Choosing moments to bound the energy of 6-phenylfulvene in the extended Hubbard model

The molecule is C₁₂H₁₀, with the SMILES C1=CC(=Cc2ccccc2)C=C1. Its 12 carbons, numbered in that order, have one π orbital each, and the 13 bonds are 1–2–…–10, 11–12, 1–12, 3–11 and 5–10. The Hamiltonian is H = −t Σ hᵢⱼ + U Σ nᵢ↑nᵢ↓ + V Σ (nᵢ − 1)(nⱼ − 1), where hᵢⱼ = Σσ (c†ᵢσ cⱼσ + h.c.) hops along a bond. Here t = 1, U = 3 and V = 1 on the bonds, so energies are in units of t.

E₀ is the lowest energy of this finite lattice model with 12 π electrons. Which of nine families of constraints raise a lower bound on it most cheaply?

Bounds are rounded outwards (lower ones down, upper ones up), and in the table of candidates, shares between 1.5% and 2% are rounded down. Unless stated otherwise, gaps and percentages come from the printed numbers.

The Hückel levels are −2.246, −2, −1.334, −1, −0.793, −0.618, 0.178, 1, 1.183, 1.618, 1.821 and 2.190, so 12 free electrons close a shell below a gap of 0.796, at a total of −15.98. With the interaction, the best determinant found, which breaks spin symmetry with |n↑ − n↓| up to 0.30, gives E₀ ≤ −9.471, and a Lanczos vector of spin 0 over 853,776 determinants gives E₀ ≤ −10.515. Their difference, 1.044, serves as the correlation energy.

A ground state makes the matrix ⟨A†B⟩ positive semidefinite for A, B in any list of operators, and has ⟨A†(Σnᵢ − 12)⟩ = 0, so the least ⟨H⟩ under these conditions is a lower bound. The first list has 1, cᵢσ, nᵢ, nᵢ↑nᵢ↓, cᵢ↑cᵢ↓, the spins Sᵢ and their adjoints. Averaging over spin rotations and the four permutations of the atoms that preserve H leaves 250 unknown moments, and the bound is −15.758. No state has the optimal moments found. They make atom 5 empty, single and double with probabilities p₀ = 0.000, p₁ = 1.000 and p₂ = 0.000, for which Cauchy–Schwarz limits √(⟨h₄₅⟩² + ⟨h₅₆⟩² + ⟨h₅,₁₀⟩²) to √(8p₁)(√p₀ + √p₂) = 0.00, yet they have √(0.899² + 1.190² + 1.190²) = 1.91.

At atom 3 the equations of motion are
  [c₃↑, H] = −c₂↑ − c₄↑ − c₁₁↑ + 3n₃↓c₃↑ + φc₃↑,
  [n₃↓c₃↑, H] = 3n₃↓c₃↑ + φn₃↓c₃↑ − (n₃↓c₂↑ − S⁻₃c₂↓ + c†₂↓c₃↑c₃↓) − (n₃↓c₄↑ − S⁻₃c₄↓ + c†₄↓c₃↑c₃↓) − (n₃↓c₁₁↑ − S⁻₃c₁₁↓ + c†₁₁↓c₃↑c₃↓),
where φ = (n₂ − 1) + (n₄ − 1) + (n₁₁ − 1) is the potential of the other atoms.
They suggest some of these nine candidates, each taken together with adjoints, spin-rotated images and i ↔ j:
- Hubbard operators: nᵢ↓cᵢ↑ on the 12 atoms
- bond hops: c†ᵢσ cⱼσ′ on the 13 bonds
- bond pairs: cᵢσ cⱼσ′ on the 13 bonds
- spin-dressed electrons: Sᶻᵢcⱼ↑ + S⁻ᵢcⱼ↓ on the 13 bonds
- pair-dressed holes: c†ⱼ↓cᵢ↑cᵢ↓ on the 13 bonds
- electron triples: cᵢ↑cᵢ↓cⱼ↑ on the 13 bonds
- spin twists: Sᵢ×Sⱼ on the 13 bonds
- distant spin dressings: Sᶻᵢcₖ↑ + S⁻ᵢcₖ↓ on the 16 pairs i, k two bonds apart
- two-site density matrices: ρ ⪰ 0 on the 13 bonds

Each round tries every candidate left. The table gives the share of the remaining gap that it closes, and in brackets the moments that it adds. Of those that close at least 2% and a third of the round's largest share, the best per added moment is kept. A row ends when its family is kept. We stop after six rounds. Figures for sets whose bounds aren't printed use unrounded values.

candidate | round 1 | round 2 | round 3 | round 4 | round 5 | round 6
Hubbard operators | 47% (98)
bond hops | 77% (320) | 63% (305)
bond pairs | 26% (143) | 0% (128) | 1.7% (108) | 16% (108)
spin-dressed electrons | 0% (261) | 6% (350) | 19% (323)
pair-dressed holes | 25% (246) | 1% (343) | 11% (323) | 23% (518) | 12% (501)
electron triples | 0% (176) | 3% (160) | 0.1% (150) | 1% (140) | 0.3% (123) | 1% (96)
spin twists | 0% (32) | 0% (32) | 1% (91) | 0.3% (74) | 3% (74) | 1.9% (74)
distant spin dressings | 0% (338) | 6% (431) | 13% (394) | 6% (630) | 9% (630) | 13% (830)
two-site density matrices | 18% (23) | 4% (0) | 3% (0) | 6% (0) | 0.3% (0) | 0.1% (0)

round | added | moments | largest block | seconds for the kept set | E₀ ≥ | gap/correlation energy
1 | Hubbard operators | 348 | 16 | 0.06 | −13.298 | 267%
2 | bond hops | 653 | 31 | 0.2 | −11.556 | 100%
3 | spin-dressed electrons | 976 | 31 | 0.5 | −11.358 | 81%
4 | bond pairs | 1084 | 31 | 0.6 | −11.221 | 68%
5 | pair-dressed holes | 1585 | 46 | 1.4 | −11.139 | 60%
6 | distant spin dressings | 2415 | 63 | 3.9 | −11.056 | 52%

The spin-dressed electrons work together with the Hubbard operators: they raise the bound by under 0.001 in round 1, but by 0.174 in round 2. Once the Hubbard operators are in, the gain from bond pairs falls from 1.340 to under 0.001. Leaving one family out of the final set multiplies its gap by 1.10 (Hubbard operators), 4.2 (bond hops), 1.35 (spin-dressed electrons), 1.02 (bond pairs), 1.18 (pair-dressed holes) and 1.15 (distant spin dressings).

Here are some uncertified moments of the optima found, beside the symmetry-averaged trial state's. Some spin correlations are left out.

moment | round 1 | round 2 | round 6 | trial state
⟨n₁⟩ | 1.025 | 1.021 | 1.022 | 1.018
⟨n₂⟩ | 1.030 | 1.010 | 1.045 | 1.054
⟨n₃⟩ | 1.027 | 1.024 | 0.998 | 0.990
⟨n₄⟩ | 0.929 | 0.954 | 0.937 | 0.918
⟨n₅⟩ | 1.011 | 1.009 | 1.010 | 1.016
⟨n₆⟩ | 0.973 | 0.984 | 0.974 | 0.974
⟨n₇⟩ | 0.999 | 0.997 | 0.997 | 1.003
⟨n₁↑n₁↓⟩ | 0.175 | 0.158 | 0.181 | 0.179
⟨n₂↑n₂↓⟩ | 0.159 | 0.146 | 0.191 | 0.196
⟨n₃↑n₃↓⟩ | 0.229 | 0.196 | 0.196 | 0.185
⟨n₄↑n₄↓⟩ | 0.133 | 0.127 | 0.140 | 0.133
⟨n₅↑n₅↓⟩ | 0.273 | 0.196 | 0.207 | 0.209
⟨n₆↑n₆↓⟩ | 0.178 | 0.152 | 0.161 | 0.171
⟨n₇↑n₇↓⟩ | 0.201 | 0.165 | 0.177 | 0.186
⟨h₁₂⟩ | 1.334 | 1.308 | 1.441 | 1.550
⟨h₁,₁₂⟩ | 1.108 | 1.043 | 0.890 | 0.774
⟨h₂₃⟩ | 0.951 | 0.971 | 0.865 | 0.726
⟨h₃₄⟩ | 1.273 | 1.187 | 1.300 | 1.450
⟨h₄₅⟩ | 0.998 | 1.022 | 0.934 | 0.780
⟨h₅₆⟩ | 1.134 | 1.111 | 1.109 | 1.149
⟨h₆₇⟩ | 1.357 | 1.294 | 1.286 | 1.281
⟨S₁·S₂⟩ | – | – | −0.358 | −0.386
⟨S₁·S₁₂⟩ | – | – | −0.143 | −0.093
⟨S₂·S₃⟩ | – | – | −0.116 | −0.075
⟨S₃·S₄⟩ | – | – | −0.279 | −0.330
⟨S₄·S₅⟩ | – | – | −0.142 | −0.093
⟨S₅·S₆⟩ | – | – | −0.191 | −0.200

With the multipliers checked in interval arithmetic, the families kept give −11.056 ≤ E₀ ≤ −10.515. For other values of V, here is the bracket with the first list and Hubbard operators, and the share of it that one more family closes.

V | 0 | 0.375 | 0.75 | 1.5 | 3
E₀ ≤ | −8.808 | −9.368 | −10.016 | −11.762 | −21.048
E₀ ≥ | −9.814 | −10.929 | −12.259 | −15.860 | −26.623
bond hops | 0.1% | 36% | 55% | 72% | 67%
bond pairs | 0% | 0% | 0% | 0% | 0%
spin-dressed electrons | 56% | 28% | 12% | 2% | 2%
pair-dressed holes | 7% | 3% | 1% | 1% | 1%
electron triples | 0% | 3% | 3% | 4% | 1%
spin twists | 0% | 0% | 0% | 0% | 0%
distant spin dressings | 29% | 17% | 9% | 1% | 2%
two-site density matrices | 0% | 3% | 3% | 5% | 1%